A quantum dot of 17 unit cubes in two layers

Layer 1:
A B · ·
C D E F
G H I ·

Layer 2:
J K · ·
L M N ·
O P Q ·

Layers are stacked along z, with x to the right and y up the page. Bound the lowest eigenvalue λ of the continuum −∇² in the union of A to Q, with ψ = 0 on its surface. How is the kinetic energy shared between the directions?

Bounds, including the ranges in percent, are rounded outwards (lower ones down, upper ones up). Gaps and those ranges come from the printed bounds.

Enlarging the dot lowers λ, so the enclosing 4×3×2 box gives λ ≥ π²(1/16 + 1/9 + 1/4) ≥ 4.180. The ball of the same volume 17, with a radius just under 1.5951, lies lower too (Faber–Krahn), so λ ≥ π²/1.5951² ≥ 3.879. Along a wall-to-wall chord of length ℓ, the kinetic energy is at least π²/ℓ² per unit probability. Summed over the axis-parallel chords through a point, 1/ℓ² is 1/16 + 1/9 + 1/4 = 61/144 in C and D; 1/9 + 1/9 + 1/4 = 17/36 in G, H, L, M, O and P; 1/16 + 1/4 + 1/4 = 9/16 in E; 1/9 + 1/4 + 1/4 = 11/18 in A, B, I, J, K, N and Q; 1/16 + 1 + 1 = 33/16 in F. So λ ≥ 61π²/144 ≥ 4.180.

A plane section, which costs at least its own lowest level (certified separately), can replace two of the chords. Each cube then pays for its section and for the chord normal to it.

normal | sections and their lower bounds | a cheapest cube | λ ≥
x | ACGJLO, BDHKMP 3.56; EINQ 4.93; F 19.73 | C: 3.56 + π²/16 | 4.17
y | CDEFLMN 3.49; GHIOPQ 3.56; ABJK 4.93 | C: 3.49 + π²/9 | 4.58
z | ABCDEFGHI 2.69; JKLMNOPQ 2.72 | A: 2.69 + π²/4 | 5.15

The inscribed 2×3×2 box ABCDGHJKLMOP gives λ ≤ 11π²/18 ≤ 6.032. A better trial state mixes the normalized ground states of two boxes, each extended by zero: u₁ on ABCDGHJKLMOP (2×3×2, level 6.032) and u₂ on CDEGHILMNOPQ (3×2×2, level 6.032). Where they overlap, (∫uᵢuⱼ, ∫∇uᵢ·∇uⱼ) is (0.656, 3.06) for u₁u₂. These are rounded to the safe side, and ψ = u₁ + u₂ has ∫ψ² ≥ 3.312 and ∫|∇ψ|² ≤ 18.184, so λ ≤ 5.491.

Hersch's method gives each shared face its own number p, and adds p∫ψ² over that face to the energy on one side and −p∫ψ² on the other, which changes nothing in total. Each cube then separates into intervals with these Robin coefficients at their ends (∞ at walls), and λ is at least the lowest cube's level. The table gives each interval's two coefficients and its ground state, with rounded constants and coordinates measured within the cube, and adds up the exact levels, each rounded down.

cube | x ends: ground state | y | z | level ≥
A | (∞, −0.39): sin(1.27x) | (−0.65, ∞): sin(0.990(1−y)) | (∞, 0): sin(πz/2) | 1.62 + 0.97 + 2.46 = 5.05
B | (0.39, ∞): sin(1.79(1−x)) | (−1.18, ∞): sinh(0.748(1−y)) | (∞, −0.01): sin(1.56z) | 3.18 − 0.56 + 2.44 = 5.06
C | (∞, −0.42): sin(1.25x) | (0.52, 0.65): cos(1.03y − 0.47) | (∞, 0): sin(πz/2) | 1.55 + 1.06 + 2.46 = 5.07
D | (0.42, 1.14): cos(1.14x − 0.35) | (0.41, 1.18): cos(1.14y − 0.34) | (∞, 0): sin(πz/2) | 1.29 + 1.31 + 2.46 = 5.06
E | (−1.14, 3.83): sinh(0.953(1−x) + 0.25) | (0.47, ∞): sin(1.82(1−y)) | (∞, 0.1): sin(1.63z) | −0.91 + 3.32 + 2.66 = 5.07
F | (−3.83, ∞): sinh(3.83(1−x)) | (∞, ∞): sin(πy) | (∞, ∞): sin(πz) | −14.65 + 9.86 + 9.86 = 5.07
G | (∞, −0.52): sin(1.14x) | (∞, −0.52): sin(1.14y) | (∞, 0): sin(πz/2) | 1.30 + 1.30 + 2.46 = 5.06
H | (0.52, 0.59): cos(1.01x − 0.48) | (∞, −0.41): sin(1.26y) | (∞, 0.01): sin(1.58z) | 1.01 + 1.57 + 2.48 = 5.06
I | (−0.59, ∞): sin(1.06(1−x)) | (∞, −0.47): sin(1.20y) | (∞, 0.03): sin(1.59z) | 1.13 + 1.43 + 2.52 = 5.08
J | (∞, −0.39): sin(1.27x) | (−0.65, ∞): sin(0.990(1−y)) | (0, ∞): cos(πz/2) | 1.62 + 0.97 + 2.46 = 5.05
K | (0.39, ∞): sin(1.79(1−x)) | (−1.19, ∞): sinh(0.769(1−y)) | (0.01, ∞): sin(1.58(1−z)) | 3.18 − 0.60 + 2.48 = 5.06
L | (∞, −0.42): sin(1.25x) | (0.51, 0.65): cos(1.03y − 0.46) | (0, ∞): cos(πz/2) | 1.55 + 1.05 + 2.46 = 5.06
M | (0.42, 1.12): cos(1.13x − 0.35) | (0.41, 1.19): cos(1.15y − 0.34) | (0, ∞): cos(πz/2) | 1.28 + 1.31 + 2.46 = 5.05
N | (−1.12, ∞): sinh(0.607(1−x)) | (0.39, ∞): sin(1.79(1−y)) | (−0.1, ∞): sin(1.50(1−z)) | −0.37 + 3.18 + 2.26 = 5.07
O | (∞, −0.53): sin(1.13x) | (∞, −0.51): sin(1.15y) | (0, ∞): cos(πz/2) | 1.28 + 1.33 + 2.46 = 5.07
P | (0.53, 0.62): cos(1.02x − 0.48) | (∞, −0.41): sin(1.26y) | (−0.01, ∞): sin(1.56(1−z)) | 1.04 + 1.57 + 2.44 = 5.05
Q | (−0.62, ∞): sin(1.03(1−x)) | (∞, −0.39): sin(1.27y) | (−0.03, ∞): sin(1.55(1−z)) | 1.05 + 1.62 + 2.40 = 5.07

Hence λ ≥ 5.05, set by A, J, M and P, which falls short of the planes' 5.15. Subdividing tightens this. Each row below uses the optimal p on its grid for the lower bound, and Rayleigh–Ritz with piecewise triquadratic functions for the upper one. Graded parts grow as 1:3:5 from both ends.

parts per side | numbers p | functions | lower | upper | gap/upper | time
1 | 29 | 65 | 5.07 | 5.24 | 3.2% | 10 ms
2 equal | 320 | 771 | 5.125 | 5.199 | 1.4% | 60 ms
4 equal | 2912 | 7367 | 5.157 | 5.191 | 0.65% | 1.0 s
4 graded | 2912 | 7367 | 5.164 | 5.190 | 0.50% | 0.8 s
6 graded | 10224 | 26315 | 5.175 | 5.188 | 0.25% | 8.4 s

Let T be the ground state's kinetic energy along one axis. Multiplying that term by t is the same as dividing lengths along the axis by √t, and the new level is at most 5.188 + (t − 1)T.

axis | t | lower | upper | hence
x | 0.64 | 4.666 | 4.686 | T ≤ 1.45
x | 1.44 | 5.728 | 5.760 | T ≥ 1.22
y | 0.64 | 4.653 | 4.674 | T ≤ 1.49
y | 1.44 | 5.746 | 5.775 | T ≥ 1.26
z | 0.64 | 4.274 | 4.300 | T ≤ 2.54
z | 1.44 | 6.250 | 6.276 | T ≥ 2.41

With 5.175 ≤ λ ≤ 5.188, T is 23% to 29% of λ along x (the best trial state has 25.9%), 24% to 29% of λ along y (the best trial state has 26.5%) and 46% to 50% of λ along z (the best trial state has 47.6%).